Seven quantum particles joined as a network of 12 bonds: bounds from springs

Seven distinguishable particles of mass 1, except that numbers 2 and 3 have mass 10, move in the three-dimensional continuum at zero total momentum. They are bonded along 14, 15, 17, 24, 25, 26, 34, 35, 36, 45, 47, 67, and H = Σpᵢ²/2mᵢ + Σ_bonds v(r), with ħ = 1. Bound the ground-state energy E for v = −1/r and v = r^(3/2).

Bounds are rounded outwards (lower ones down, upper ones up), and the constants in their formulas in the safe direction. Percentages come from the printed numbers.

If the kinetic energy is at least Σap², with each p conjugate to its bond, then E is at least the sum of the lowest levels e(a) of ap² + v. The naive split divides each particle's 1/2m equally among its bonds. Any springs kr²/2 on the bonds give a split that wastes nothing: if their ground state has ⟨r²⟩ = (3/2)D on a bond, then a = kD²/2 and p = Σₗ⟨rₗ·r⟩pₗ/⟨r²⟩ (optimized Hall–Post). In the tables D, a and e are rounded down in turn, and sums count each bond of a row. For k = 1 the normal modes' z = ω² solve (10z − 3)(10z⁵ − 183z⁴ + 1268z³ − 4098z² + 6030z − 3100) = 0, and are 0.300, 1.09, 2.52, 4.07, 4.70, 5.93, so Σω = ΣD ≈ 9.80.
bonds | naive a | D | a
14 | 1/6 + 1/10 = 4/15 | 0.927332 | 0.429972
15 | 1/6 + 1/8 = 7/24 | 0.980749 | 0.480934
17 | 1/6 + 1/6 = 1/3 | 1.028593 | 0.529001
24, 34 | 1/60 + 1/10 = 7/60 | 0.620745 | 0.192662
25, 35 | 1/60 + 1/8 = 17/120 | 0.657339 | 0.216047
26, 36 | 1/60 + 1/6 = 11/60 | 0.722007 | 0.260647
45 | 1/10 + 1/8 = 9/40 | 0.864733 | 0.373881
47 | 1/10 + 1/6 = 4/15 | 0.946224 | 0.447669
67 | 1/6 + 1/6 = 1/3 | 1.048578 | 0.549757

For v = −1/r, scaling gives e(a) = −0.25/a. The best springs obey k ∝ 1/D^(3/2), solved by iteration (0.06 s) and rounded.
bond | naive e | e at k = 1 | tuned k | D | a | e
14 | −0.9375 | −0.5815 | 0.29 | 1.6175 | 0.3793 | −0.6592
15 | −0.8572 | −0.5199 | 0.28 | 1.6693 | 0.3901 | −0.6409
17 | −0.7500 | −0.4726 | 0.2 | 2.0958 | 0.4392 | −0.5693
24 (×2) | −2.1429 | −1.2977 | 1 | 0.7130 | 0.2541 | −0.9839
25 (×2) | −1.7648 | −1.1572 | 0.92 | 0.7520 | 0.2601 | −0.9612
26 (×2) | −1.3637 | −0.9592 | 0.67 | 0.9310 | 0.2903 | −0.8612
45 | −1.1112 | −0.6687 | 0.53 | 1.0909 | 0.3153 | −0.7929
47 | −0.9375 | −0.5585 | 0.27 | 1.6885 | 0.3848 | −0.6497
67 | −0.7500 | −0.4548 | 0.24 | 1.8643 | 0.4170 | −0.5996
Summing over bonds gives E ≥ −15.8862 (naive), −10.0842 (k = 1) and −9.5242 (tuned k). Parabolas α + 0.67 kr²/2 that touch v lie above it, so envelope theory gives Σα + (3/2)Σω ≤ −12.6965 + 10.3421 × √0.67, and E ≤ −4.2311. A Gaussian with variances sD has ⟨H⟩ ≤ 2.5856/s − 9.1420/√s, so E ≤ −8.0809 at s = 0.32. Write it as exp(−ρ²/4s). Any function of this hyperradius ρ sees at most −0.57458∇² − 37.143/ρ in 18 dimensions, the operator that reproduces those terms, so E ≤ −8.3081.
Thus −9.5242 ≤ E ≤ −8.3081. Relative to the best upper bound, the three splits fall short by 91%, 21% and 15%, and the envelope misses by 49%. Tuning the springs closes 32% of the gap left at k = 1.

For v = r^(3/2), scaling gives e(a) ≥ 2.70809 a^(3/7). The best springs obey k ∝ 1/D^(1/4), solved by iteration (0.06 s) and rounded.
bond | naive e | e at k = 1 | tuned k | D | a | e
14 | 1.536 | 1.88610 | 0.9 | 0.975752 | 0.428441 | 1.88322
15 | 1.597 | 1.97885 | 0.88 | 1.032788 | 0.469326 | 1.95824
17 | 1.691 | 2.06131 | 0.87 | 1.096151 | 0.522672 | 2.05070
24 (×2) | 1.078 | 1.33704 | 1 | 0.631484 | 0.199386 | 1.35685
25 (×2) | 1.171 | 1.40433 | 0.99 | 0.668897 | 0.221474 | 1.41934
26 (×2) | 1.308 | 1.52194 | 0.96 | 0.741956 | 0.264239 | 1.53090
45 | 1.428 | 1.77643 | 0.92 | 0.891792 | 0.365834 | 1.75994
47 | 1.536 | 1.91899 | 0.89 | 0.997416 | 0.442703 | 1.90984
67 | 1.691 | 2.09559 | 0.87 | 1.108337 | 0.534358 | 2.07023
Summing over bonds gives E ≥ 16.593 (naive), 20.24389 (k = 1) and 20.24635 (tuned k). Parabolas α + 1.61 kr²/2 that touch v lie above it, so envelope theory gives Σα + (3/2)Σω ≤ 3.013 + 14.138 × √1.61, and E ≤ 20.953. A Gaussian with variances sD has ⟨H⟩ ≤ 3.53439/s + 22.7232 s^(3/4), so E ≤ 20.263 at s = 0.407. Functions of its hyperradius see at most −0.785420∇² + 2.62722 ρ^(3/2) in 18 dimensions, so E ≤ 20.260.
Thus 20.24635 ≤ E ≤ 20.260. Relative to the best upper bound, the three splits fall short by 18%, 0.080% and 0.067%, and the envelope misses by 3.4%. Tuning the springs closes 15% of the gap left at k = 1.